Is the CCSD density matrix that of any state? Fumaronitrile (C₄H₂N₂) with its C1–C2–C3–C4 dihedral at 120°, (6e, 6o)

The model geometry is planar C2h, with these bond lengths in Å: C1–N1, C4–N2 1.15; C1–C2, C3–C4 1.41; C2–C3 1.34; C2–H1, C3–H2 1.08. Angles: N1–C1–C2 180°, C3–C4–N2 180°, C1–C2–C3 122°, H1–C2–C3 122°. Dihedral: C1–C2–C3–C4 180°. From there the two halves turn rigidly about C2–C3, until the dihedral C1–C2–C3–C4 is 120°. H is the Coulomb Hamiltonian of 6 electrons in the 6 natural orbitals of a ¹A CASSCF/6-31G solution, with 17 inner orbitals (9 a, 8 b) kept full. This finite model is defined by its integrals in double precision, and its lower bounds say nothing about the continuum.

Orbitals (C2 labels; main atomic weights):
1 (a): π(C–N, C–C); C1/C4 2p 47%, N 2p 38%
2 (b): π(C–N); C1/C4 2p 49%, N 2p 46%
3 (a): mixed; C2/C3 2p 77%, N 2p 20%
4 (b): mixed; C2/C3 2p 74%, N 2p 21%
5 (a): π*(C–N); C1/C4 2p 51%, N 2p 42%
6 (b): π*(C–N, C–C); C1/C4 2p 48%, N 2p 34%

The determinant Φ with occupations |222000⟩ lies at −261.2954 hartree. E is H's lowest singlet eigenvalue, in millihartree (mEh) from there, and −E will be called the correlation energy. Which positivity conditions do the CCSD moments break, and does that take the CCSD energy below E?

Energy bounds are rounded outwards (lower ones down, upper ones up), and the Hartree–Fock, MP2, CCSD and CCSD(T) energies towards E. The bounds' gaps, and the percentages that follow, come from the printed numbers.

⟨H⟩ is linear in the one- and two-electron density matrices (the moments), so its minimum under conditions that every state obeys is a lower bound, here certified in interval arithmetic. The minimizing moments are called the optimum. With annihilators a, occupations n = a†a and their total N, ⟨B†B⟩ ≥ 0 for any linear combination B of monomials aa (D), a†a† (Q) or a†a (G). For aaa (T1) or a†aa (T2), the three-electron terms cancel in ⟨B†B + BB†⟩ ≥ 0. The moments are spin-invariant, and obey the sum rules ⟨X(N − 6)⟩ = ⟨XS_z⟩ = 0 for X = 1 or a†a.

Full CI (92 ¹A functions) gives a state Ψ with the leading weights |222000⟩ 0.814, |220200⟩ 0.101, |121101⟩ 0.014, |211110⟩ 0.014, |112011⟩ 0.014, |112110⟩ 0.0054. Ψ proves E ≤ −106.700 and is numerically exact, so a lower bound's gap to that is its own slack. MP2, CCSD (iterated from the CISD amplitudes) and CCSD(T) are floating-point values for the same H, on the restricted Hartree–Fock solution that Φ relaxes to. Its HOMO–LUMO gap is 0.38 hartree. In mEh from Φ, it lies at −0.049, MP2 at −52.931, CCSD at −106.133 and CCSD(T) at −106.750.

The CCSD moments are symmetrized matrix elements between its left (Λ) and right states. They obey the sum rules and give its energy, but since the two states differ, squares need not be positive. Like the optima, they are uncertified. In this selection, n with no arrow counts both spins, and S is an orbital's spin.
rounded mean of | Ψ | CCSD | DQG+T1+T2 | DQG
n₁ | 1.938 | 1.939 | 1.938 | 1.935
n₂ | 1.931 | 1.931 | 1.931 | 1.930
n₃ | 1.744 | 1.744 | 1.744 | 1.738
n₄ | 0.262 | 0.263 | 0.262 | 0.267
n₅ | 0.066 | 0.066 | 0.066 | 0.067
n₆ | 0.058 | 0.057 | 0.058 | 0.063
a†₄↑a†₄↓a₃↓a₃↑ | −0.299 | −0.300 | −0.299 | −0.292
a†₅↑a†₅↓a₂↓a₂↑ | −0.079 | −0.081 | −0.079 | −0.080
a†₅↑a†₅↓a₁↓a₁↑ | −0.061 | −0.060 | −0.061 | −0.063
S₁·S₂ | −0.016 | −0.016 | −0.016 | −0.015
S₅·S₆ | −0.014 | −0.014 | −0.014 | −0.012

An eigenvalue is the least value of a condition's mean square over B with coefficients of norm 1. For the CCSD moments:
condition | eigenvalue | its operator B
D | −0.00072 | 0.61 a₆↓a₆↑ + 0.55 a₅↓a₅↑ + 0.40 a₆↓a₄↑ − 0.40 a₆↑a₄↓ + …
Q | −0.00059 | 0.58 a†₁↑a†₁↓ + 0.51 a†₂↑a†₂↓ + 0.44 a†₁↑a†₃↓ − 0.44 a†₁↓a†₃↑ + …
G | −0.00093 | 0.47 a†₂↑a₅↑ − 0.47 a†₂↓a₅↓ + 0.35 a†₁↑a₆↑ − 0.35 a†₁↓a₆↓ − 0.29 a†₃↑a₄↑ + …
T1 | −0.00015 | 0.66 a₆↑a₃↓a₃↑ + 0.42 a₄↑a₃↓a₃↑ + 0.32 a₅↑a₃↑a₂↓ − 0.30 a₅↑a₃↓a₂↑ − 0.20 a₆↑a₁↓a₁↑ + …
T2 | −0.0032 | 0.43 n₄↓a₃↑ + 0.38 n₄↑a₃↑ − 0.35 a†₃↓a₄↓a₄↑ + 0.26 n₆↑a₃↑ + 0.24 n₆↓a₃↑ + …

CCSD violates D, for example on orbitals 1 [π(C–N, C–C)], 3, 4 [mixed] and 6 [π*(C–N, C–C)]. Take B₁ = a₃↑a₁↑ and B₂ = a₆↑a₄↑.
rounded mean of | Ψ | CCSD
B₁†B₁ = n₁↑n₃↑ | 0.84509 | 0.84224
B₂†B₂ = n₄↑n₆↑ | 0.00380 | 0.00095
B₁†B₂ = a†₁↑a†₃↑a₆↑a₄↑ | −0.02760 | −0.02930
In the last column the cross term's size exceeds the Cauchy–Schwarz limit √(0.84224×0.00095) = 0.02829. For B = B₁ + 25B₂, ⟨B†B⟩ = 0.84224 + 625×0.00095 − 50×0.02930 = −0.02901, against 1.84009 in Ψ.

CCSD violates Q, for example on orbitals 1 [π(C–N, C–C)], 3, 4 [mixed] and 6 [π*(C–N, C–C)]. Take B₁ = a†₄↑a†₆↑ and B₂ = a†₁↑a†₃↑.
rounded mean of | Ψ | CCSD
B₁†B₁ = (1−n₄↑)(1−n₆↑) = 1 − n₄↑ − n₆↑ + n₄↑n₆↑ | 0.84371 | 0.84088
B₂†B₂ = (1−n₁↑)(1−n₃↑) = 1 − n₁↑ − n₃↑ + n₁↑n₃↑ | 0.00382 | 0.00095
B₁†B₂ = a₆↑a₄↑a†₁↑a†₃↑ = a†₁↑a†₃↑a₆↑a₄↑ | −0.02760 | −0.02930
In the last column the cross term's size exceeds the Cauchy–Schwarz limit √(0.84088×0.00095) = 0.02826. For B = B₁ + 25B₂, ⟨B†B⟩ = 0.84088 + 625×0.00095 − 50×0.02930 = −0.03037, against 1.85121 in Ψ.

CCSD violates G, for example on orbitals 2 [π(C–N)], 3, 4 [mixed] and 5 [π*(C–N)]. Take B₁ = a†₄↑a₂↓, B₂ = a†₂↑a₄↓ and B₃ = a†₃↑a₅↓.
rounded mean of | Ψ | CCSD
B₁†B₁ = n₂↓(1−n₄↑) = n₂↓ − n₂↓n₄↑ | 0.843290 | 0.839821
B₂†B₂ = (1−n₂↑)n₄↓ = n₄↓ − n₂↑n₄↓ | 0.008952 | 0.005829
B₃†B₃ = (1−n₃↑)n₅↓ = n₅↓ − n₃↑n₅↓ | 0.006831 | 0.003757
B₁†B₂ = a†₂↓a₄↑a†₂↑a₄↓ = −a†₂↑a†₂↓a₄↓a₄↑ | 0.032759 | 0.033753
B₁†B₃ = a†₂↓a₄↑a†₃↑a₅↓ = a†₂↓a†₃↑a₅↓a₄↑ | 0.034402 | 0.037204
B₂†B₃ = a†₄↓a₂↑a†₃↑a₅↓ = −a†₃↑a†₄↓a₅↓a₂↑ | 0.004271 | 0.004581
For B = B₁ + 35B₂ − 51B₃, the last column gives ⟨B†B⟩ = 0.839821 + 1225×0.005829 + 2601×0.003757 + 70×0.033753 − 102×0.037204 − 3570×0.004581 = −0.033965, against 13.113577 in Ψ.

The lower bounds L are:
conditions | L | gap over −E | seconds
DQ | −407.138 | 282% | 0.06
DQG | −111.390 | 4.4% | 0.1
DQG+T1 | −107.236 | 0.50% | 0.2
DQG+T1+T2 | −106.733 | 0.031% | 1.0
Each comes with an identity ⟨H⟩ − L = a sum of squares, which holds for any moments that obey the sum rules. Split by condition, the certificates found give, in mEh:
certificate | moments | D | Q | G | T1 | T2 | rounding | ⟨H⟩ − L
DQ | Ψ | 145.680 | 154.756 | – | – | – | 0.002 | 300.438
DQ | CCSD | 145.906 | 155.099 | – | – | – | 0.000 | 301.005
DQG | Ψ | 1.234 | 0.673 | 2.782 | – | – | 0.001 | 4.690
DQG | CCSD | 1.290 | 0.702 | 3.265 | – | – | 0.000 | 5.257
DQG+T1 | Ψ | 0.037 | 0.024 | 0.258 | 0.216 | – | 0.001 | 0.536
DQG+T1 | CCSD | −0.002 | 0.013 | 0.619 | 0.474 | – | −0.001 | 1.103
DQG+T1+T2 | Ψ | 0.001 | 0.000 | 0.005 | 0.001 | 0.024 | 0.002 | 0.033
DQG+T1+T2 | CCSD | 0.005 | 0.001 | 0.036 | 0.042 | 0.517 | −0.001 | 0.600

CCSD is at least 0.567 mEh above E (about 0.53% of −E), although no state has its moments. Only DQG+T1+T2 shows that CCSD(T) is below E, and puts it at least 0.017 mEh below (about 0.016% of −E). MP2 is at least 53.769 mEh above E (about 50% of −E).